Foreseeing from small pieces where a 2-RDM bound needs help: 6 electrons in 6 orbitals of thiazole with its C2–H7 bond stretched to 1.45 Å

Thiazole (C₃H₃NS, SMILES c1cscn1, with its heavy atoms numbered from the left), with its C2–H7 bond stretched from 1.07 to 1.45 Å. Bond lengths in Å: C1–C2 1.36; C2–S 1.72. We keep 6 electrons in 6 localized RHF/6-31G orbitals, and freeze the other 38. Filled in the mean field: 1 = σ(C2–S), 2 = σ(C2–H7), 3 = π(C1–C2). Empty: 4 = π*(C1–C2), 5 = σ*(C2–S), 6 = σ*(C2–H7).

H = Σ h_pq E_pq + ½ Σ (pq|rs)(E_pq E_rs − δ_qr E_ps), where E_pq = a_p†a_q + b_p†b_q, and a and b annihilate up and down electrons. Our bounds are for this finite model, defined by these rounded integrals, with h_pq = h_qp, (pq|rs) = (qp|rs) = (rs|pq) and all others zero. Repulsion integrals under 10 were replaced by their mean field. All energies are in millihartree.
h11 = −2826, h22 = −2538, h33 = −2198, h44 = −1894, h55 = −1960, h66 = −2020, h12 = −125, h15 = −369, h16 = −30, h25 = −46, h26 = −360, h34 = 339, h56 = −16
(11|11) = 622, (11|22) = 359, (11|33) = 354, (11|44) = 366, (11|55) = 539, (11|66) = 358, (22|22) = 581, (22|33) = 338, (22|44) = 344, (22|55) = 360, (22|66) = 567, (33|33) = 434, (33|44) = 437, (33|55) = 348, (33|66) = 335, (44|44) = 460, (44|55) = 363, (44|66) = 343, (55|55) = 517, (55|66) = 363, (66|66) = 599
(12|12) = 15, (13|13) = 17, (14|14) = 16, (15|15) = 130, (16|16) = 16, (23|23) = 17, (24|24) = 21, (25|25) = 19, (26|26) = 162, (34|34) = 124, (35|35) = 11, (36|36) = 11, (45|45) = 17, (46|46) = 15, (56|56) = 19
(11|12) = 17, (11|15) = 45, (11|16) = −11, (11|25) = 30, (11|26) = 98, (11|34) = −91, (22|12) = 19, (22|15) = 94, (22|16) = 28, (22|26) = 19, (22|34) = −95, (33|15) = 81, (33|26) = 85, (33|56) = −19, (44|15) = 83, (44|26) = 92, (44|56) = −16, (55|12) = 14, (55|15) = 53, (55|25) = 20, (55|26) = 104, (55|34) = −90, (66|12) = 13, (66|15) = 100, (66|16) = 25, (66|26) = −10, (66|34) = −94
(12|15) = 15, (12|16) = 13, (12|25) = 13, (12|26) = 16, (12|34) = −13, (12|56) = 12, (13|14) = −15, (13|24) = −10, (13|35) = 12, (13|45) = −15, (14|24) = 11, (14|35) = −12, (14|45) = 14, (15|26) = 47, (15|34) = −42, (15|56) = −11, (16|25) = 10, (16|56) = 14, (23|24) = −18, (23|36) = 13, (23|46) = −14, (24|36) = −14, (24|46) = 17, (25|56) = 16, (26|34) = −39, (35|45) = −13, (36|46) = −13

We want to raise a lower bound on the energy E of the lowest singlet. In a large molecule, trying every condition would be too slow. Can small pieces of it, as in the method of increments, tell us which to add? The variational 2-RDM (two-electron reduced density matrix) lower bound, or bootstrap, is a semidefinite program. Its unknowns are the one- and two-body moments (expectation values), and it minimizes ⟨H⟩ under conditions that the true state meets. The moments that it finds, the minimizer, need not be those of any state. They can be taken real, and averaged over spin rotations and the changes of orbitals' signs that leave H unchanged. We start with the sum rules ⟨N⟩ = 6, ⟨E_pq N⟩ = 6⟨E_pq⟩ and ⟨S²⟩ = 0, and with ⟨O†O⟩ ≥ 0 for every O that removes two electrons (the P condition), adds two (Q) or moves one (G). At each step we try several further conditions, and keep the cheapest that gains at least three quarters as much as the best.

For orbital 1, say, n1 = E11, m1 = 2 − n1, S1 is its spin, and z1, s1 and d1 project on zero, single and double occupation. A configuration lists the number of electrons in each orbital. The upper bound comes from a truncated configuration-interaction (CI) trial state, here multireference CISD (up to two electrons moved from 222000 or 220200), at −9446.291. Its main configurations, with their weights rounded down, are 222000 93.9%, 220200 2.6%, 202002 2.0%, 022020 0.54%, 211101 0.33%, 121110 0.19%. We build several such states with the help of full CI, which is affordable here, and pick one with a small error. Full CI also guides the search, by showing how much is left to gain. Numbers are computed in floating point unless they are called proved. Proved bounds are rounded outwards. Unproved energies and gains can be off by 1 in their last digit, as we round them so that they add up. Working uses the printed numbers, an expectation value given without working uses the unrounded moments, and a 0 may be a small number rounded.

We group each empty orbital with the filled one with which it has the largest exchange integral (pq|pq), which gives {1,5}, {2,6} and {3,4}. A piece is a few of these groups, with the other orbitals frozen at their mean-field occupations. P, Q and G are exact for two electrons or two holes, so the error starts with pairs of groups. We compare them with the lowest singlet of each such piece that has two to four empty orbitals.
piece | filled orbitals | largest integral that excites both | gap
{1,2,5,6} | σ(C2–S) and σ(C2–H7) | (15|26) = 47 | 1.058
{1,3,4,5} | σ(C2–S) and π(C1–C2) | (15|34) = −42 | 1.206
{2,3,4,6} | σ(C2–H7) and π(C1–C2) | (26|34) = −39 | 2.094
If these errors simply added, the whole bound's would be 4.358.

Step 1. P, Q and G give −9452.056, which leaves a gap of 5.765. We show a few of the moments, rounded, in units of 10⁻⁴. We mostly pick ones that differ a lot from the trial state's, or that a test below depends on.
moment | meaning | trial state | minimizer
m2n5 | holes in σ(C2–H7) times electrons in σ*(C2–S) | 23 | 83
m2n6 | holes in σ(C2–H7) times electrons in σ*(C2–H7) | 888 | 1024
m3n4 | holes in π(C1–C2) times electrons in π*(C1–C2) | 1140 | 1298
m3n6 | holes in π(C1–C2) times electrons in σ*(C2–H7) | 64 | 204
n4n6 | electrons in π*(C1–C2) times electrons in σ*(C2–H7) | 62 | 206
E51² | a pair from σ(C2–S) to σ*(C2–S) | −1475 | −1710
E62² | a pair from σ(C2–H7) to σ*(C2–H7) | −2837 | −3048
Against the trial state, the minimizer changes the terms of H that move no electrons by +7.71. Among the others, it saves most on moving a pair from σ(C2–H7) to σ*(C2–H7) (−3.41), then a pair from σ(C2–S) to σ*(C2–S) (−3.06), then a pair from π(C1–C2) to π*(C1–C2) (−2.37).
With K = n4 + n5 + n6 electrons excited, ⟨K(K − 1)⟩/⟨K⟩ would be 1 for double excitations alone. It is 1.06 in the trial state and 1.49 in the minimizer, whose excitations come in larger bunches.

To find the numbered tests, we scan thousands of simple inequalities at the minimizer, and pick a few that it breaks, favouring short ones with a large estimated gain.

Erdahl's T2 condition is ⟨O†O + OO†⟩ ≥ 0 for any sum O of products of a creator followed by two annihilators. The three-body terms cancel.
(1) This tests the amplitude for moving two electrons from σ(C2–H7) and π*(C1–C2) to π(C1–C2) and σ*(C2–H7) with the T2 operators u = E64a3 and v = E23a3, writing (u,v) for ⟨u†v + vu†⟩.
(u,u) = ⟨n4 − ½ m3n4 + ½ m3n6 − ½ n4n6 − 2 S4·S6⟩ = 655 − ½(1298) + ½(204) − ½(206) − 2(−3) = 11
(v,v) = ⟨½ m2 + z3 − ½ m2m3⟩ = ½(520) + 320 − ½(200) = 480
(u,v) = ⟨½ E32E64⟩ = ½(480) = 240
For O = 2u − v, (O,O) = 4(11) + 480 − 4(240) = −436, which is impossible. The trial state gives 68.

(2) An odd number of electrons in σ(C2–H7), σ*(C2–S) and σ*(C2–H7) leaves a net spin. With Y = m2 − n5 − n6 + 1 and T = S2 − S5 + S6, Y + 2Tz is odd, so its square is at least 1, and averaging over rotations gives 3Y² + 4T² ≥ 3.
⟨Y²⟩ = ⟨1 + 3 m2 − n5 − n6 + 2 z2 + 2 d5 + 2 d6 − 2 m2n5 − 2 m2n6 + 2 n5n6⟩ = 10000 + 3(520) − 190 − 522 + 2(251) + 2(83) + 2(254) − 2(83) − 2(1024) + 2(55) = 9920
⟨T²⟩ = ⟨¾ s2 + ¾ s5 + ¾ s6 − 2 S2·S5 + 2 S2·S6 − 2 S5·S6⟩ = ¾(17) + ¾(24) + ¾(14) − 2(9) + 2(−10) − 2(−7) = 17.25
⟨3Y² + 4T² − 3⟩ = 3(9920) + 4(17.25) − 30000 = −171, which is impossible. The trial state gives 280.

Braces limit O to some orbitals. Doublet or quartet limits O to that spin. We can ask that a few orbitals have a positive reduced density matrix, with only the electron numbers and spins that the other orbitals can complete. Its higher moments are new unknowns, shared with any other condition on those orbitals.
A condition's cost is its number of Lagrange multipliers: one for an equation or inequality, and r(r + 1)/2 for each spin block with r rows, which makes 2034 for P, Q and G. Its gain is the rise in the bound when we add it and solve again. Its gain in its piece is defined in the same way, for the piece made of its own orbitals, with the conditions kept so far that lie there.
condition | cost | gain in its piece | gain
quartet T2 on {1,2,5,6} | 300 | 0.996 | 0.970
quartet T2 on {1,3,4,5} | 300 | 1.157 | 1.126
quartet T2 on {2,3,4,6} | 300 | 1.984 | 1.670
density matrix of {1,2,5,6} | 860 | 1.058 | 1.574
density matrix of {1,3,4,5} | 860 | 1.206 | 1.279
density matrix of {2,3,4,6} | 860 | 2.094 | 1.844
We keep quartet T2 on {2,3,4,6}, and the gap falls to 4.095.

Step 2. The unit is now 10⁻⁵.
moment | meaning | trial state | minimizer
d5 | σ*(C2–S) doubly occupied | 579 | 822
m1n4 | holes in σ(C2–S) times electrons in π*(C1–C2) | 325 | 975
m3n4 | holes in π(C1–C2) times electrons in π*(C1–C2) | 11397 | 12103
n4n5 | electrons in π*(C1–C2) times electrons in σ*(C2–S) | 293 | 969
E51² | a pair from σ(C2–S) to σ*(C2–S) | −14748 | −16802
⟨K(K − 1)⟩/⟨K⟩ is 1.24, against 1.06 in the trial state.

T1 is like T2, but for products of three annihilators. The negative eigenvalues of the whole T1 matrix, over spin orbitals, add up to −6583 in those units, with most weight on products of the orbitals 145 (9%), 135 (8%), 125 (8%) and 345 (7%). Those of T2 add up to −29267, led by 3†15 (4%), 4†34 (4%), 4†15 (3%) and 5†15 (3%).

(3) X = n4 − m3, the electrons in π(C1–C2) and π*(C1–C2) less 2, takes integer values, so X² ≥ X.
⟨X⟩ = ⟨n4 − m3⟩ = 6365 − 6236 = 129
⟨X²⟩ = ⟨m3 + n4 + 2 z3 + 2 d4 − 2 m3n4⟩ = 6236 + 6365 + 2(2868) + 2(2953) − 2(12103) = 37
⟨½X(X − 1)⟩ = ½(37) − ½(129) = −46, which is impossible. The trial state gives 44.

(4) The spin of σ(C2–H7) can couple to σ*(C2–S) only while that holds one electron, and S2·S5 is −¾ in a singlet and ¼ in a triplet. So S2·S5 ≤ ¼ s5.
⟨¼ s5 − S2·S5⟩ = ¼(238) − 93 = −33.5, which is impossible. The trial state gives 51.

T2′ extends T2 by letting each of its two squares add its own single annihilators, on any of the same orbitals, to O.
condition | cost | gain in its piece | gain
T1 on {1,2,5,6} | 220 | 0.996 | 0.884
T1 on {1,3,4,5} | 220 | 1.157 | 0.831
density matrix of {1,2,5,6} | 860 | 1.058 | 1.257
density matrix of {1,3,4,5} | 860 | 1.206 | 1.027
density matrix of {2,3,4,6} | 860 | 0.109 | 0.174
T2′ on {2,3,4,6} | 2928 | 0.081 | 0.047
The last addition has cut the gain of the density matrix of {2,3,4,6} from 1.844 to 0.174. We keep the density matrix of {1,2,5,6}, and the gap falls to 2.838.

Step 3.
moment | meaning | trial state | minimizer
d4 | π*(C1–C2) doubly occupied | 2738 | 2876
d6 | σ*(C2–H7) doubly occupied | 2103 | 2243
m1m3 | holes in σ(C2–S) times holes in π(C1–C2) | 294 | 865
n4n5 | electrons in π*(C1–C2) times electrons in σ*(C2–S) | 293 | 888
E51² | a pair from σ(C2–S) to σ*(C2–S) | −14748 | −16224

(5) An odd number of electrons in σ*(C2–S) leaves a net spin. With Y = n5 − 1 and T = 2 S4 + S5 + 2 S6, Y + 2Tz is odd, so 3Y² + 4T² ≥ 3.
⟨Y²⟩ = ⟨1 − n5 + 2 d5⟩ = 100000 − 1832 + 2(718) = 99604
⟨T²⟩ = ⟨3 s4 + ¾ s5 + 3 s6 + 4 S4·S5 + 8 S4·S6 + 4 S5·S6⟩ = 3(485) + ¾(396) + 3(567) + 4(−118) + 8(−287) + 4(−130) = 165
⟨3Y² + 4T² − 3⟩ = 3(99604) + 4(165) − 300000 = −528, which is impossible. The trial state gives 1416.

condition | cost | gain in its piece | gain
T1 on {1,2,5,6} | 220 | 0.000 | 0.000
T1 on {1,3,4,5} | 220 | 1.157 | 0.599
quartet T2 on {1,2,5,6} | 300 | 0.000 | 0.000
density matrix of {1,3,4,5} | 860 | 1.206 | 0.878
density matrix of {2,3,4,6} | 860 | 0.109 | 0.255
The last addition has raised the gain of the density matrix of {2,3,4,6} from 0.174 to 0.255. We keep the density matrix of {1,3,4,5}, and the gap falls to 1.960.

Step 4. The unit is now 10⁻⁴.
moment | meaning | trial state | minimizer
m2 | holes in σ(C2–H7) | 475 | 507
n6 | electrons in σ*(C2–H7) | 473 | 504
z2 | σ(C2–H7) empty | 211 | 225
z3 | π(C1–C2) empty | 272 | 278
E62² | a pair from σ(C2–H7) to σ*(C2–H7) | −2837 | −2920
Against the trial state, the minimizer changes the terms of H that move no electrons by +3.90. Among the others, it saves most on moving a pair from σ(C2–H7) to σ*(C2–H7) (−1.35), then a pair from σ(C2–S) to σ*(C2–S) (−1.22), then two electrons from σ(C2–H7) and π(C1–C2) to π*(C1–C2) and σ*(C2–H7) (−1.18).

The negative eigenvalues of T1 add up to −173, led by 334 (9%), 236 (9%), 234 (9%) and 344 (8%). Those of T2 add up to −787, led by 4†34 (6%), 3†26 (5%), 4†26 (5%) and 3†34 (5%).

(6) An odd number of electrons in σ(C2–S) leaves a net spin. With Y = m1 − 1 and T = S1 + 2 S2 + 2 S3, Y + 2Tz is odd, so 3Y² + 4T² ≥ 3.
⟨Y²⟩ = ⟨1 − m1 + 2 z1⟩ = 10000 − 176 + 2(64) = 9952
⟨T²⟩ = ⟨¾ s1 + 3 s2 + 3 s3 + 4 S1·S2 + 4 S1·S3 + 8 S2·S3⟩ = ¾(49) + 3(57) + 3(56) + 4(−15) + 4(−16) + 8(−29) = 19.75
⟨3Y² + 4T² − 3⟩ = 3(9952) + 4(19.75) − 30000 = −65, which is impossible. The trial state gives 141.

condition | cost | gain in its piece | gain
T1 on {1,3,4,5} | 220 | 0.000 | 0.000
quartet T2 on {1,2,5,6} | 300 | 0.000 | 0.000
T2′ on {2,3,4,6} | 2928 | 0.081 | 0.283
We keep T2′ on {2,3,4,6}, and the gap falls to 1.677.

Step 5.
moment | meaning | trial state | minimizer
m2 | holes in σ(C2–H7) | 475 | 508
n5 | electrons in σ*(C2–S) | 154 | 173
n6 | electrons in σ*(C2–H7) | 473 | 505
E51² | a pair from σ(C2–S) to σ*(C2–S) | −1475 | −1568
E62² | a pair from σ(C2–H7) to σ*(C2–H7) | −2837 | −2923

condition | cost | gain in its piece | gain
T1 on {1,3,4,5} | 220 | 0.000 | 0.000
quartet T2 on {1,2,5,6} | 300 | 0.000 | 0.000
quartet T2 on {1,3,4,5} | 300 | 0.000 | 0.000
density matrix of {2,3,4,6} | 860 | 0.029 | 0.209
T2′ on {1,2,5,6} | 2928 | 0.000 | 0.000
We keep the density matrix of {2,3,4,6}, and the gap falls to 1.468.

At four of the five steps, a condition with the largest gain in its piece also gained most in the whole. These five additions cost 5808. Leaving out each addition in turn would lose 0.000, 1.453, 1.115, 0.000 and 0.209. So T2′ on {2,3,4,6}, for one, could now be dropped. For comparison, P, Q and G would leave 1.579 with all of T1 at a cost of 2695, or 0.872 with all of T2′ at a cost of 30201.

For the conditions that we kept, the Lagrange multipliers write H as a constant plus terms with nonnegative expectation values (a sum-of-squares certificate, too long to print). Rounding them and the trial state, checking in exact arithmetic and rounding the result outwards proves −9447.760 ≤ E ≤ −9446.291.
Evaluating the certificate in the trial state shows where the remaining gap is, rounded so as to add up: 0.055 in P, 0.149 in Q, 0.915 in G, 0.140 in the density matrix of {1,2,5,6}, 0.095 in the density matrix of {1,3,4,5} and 0.114 in the density matrix of {2,3,4,6}. The other conditions have under 0.001 each. Full CI gives −9447.064, so 0.773 of the gap is the trial state's own error.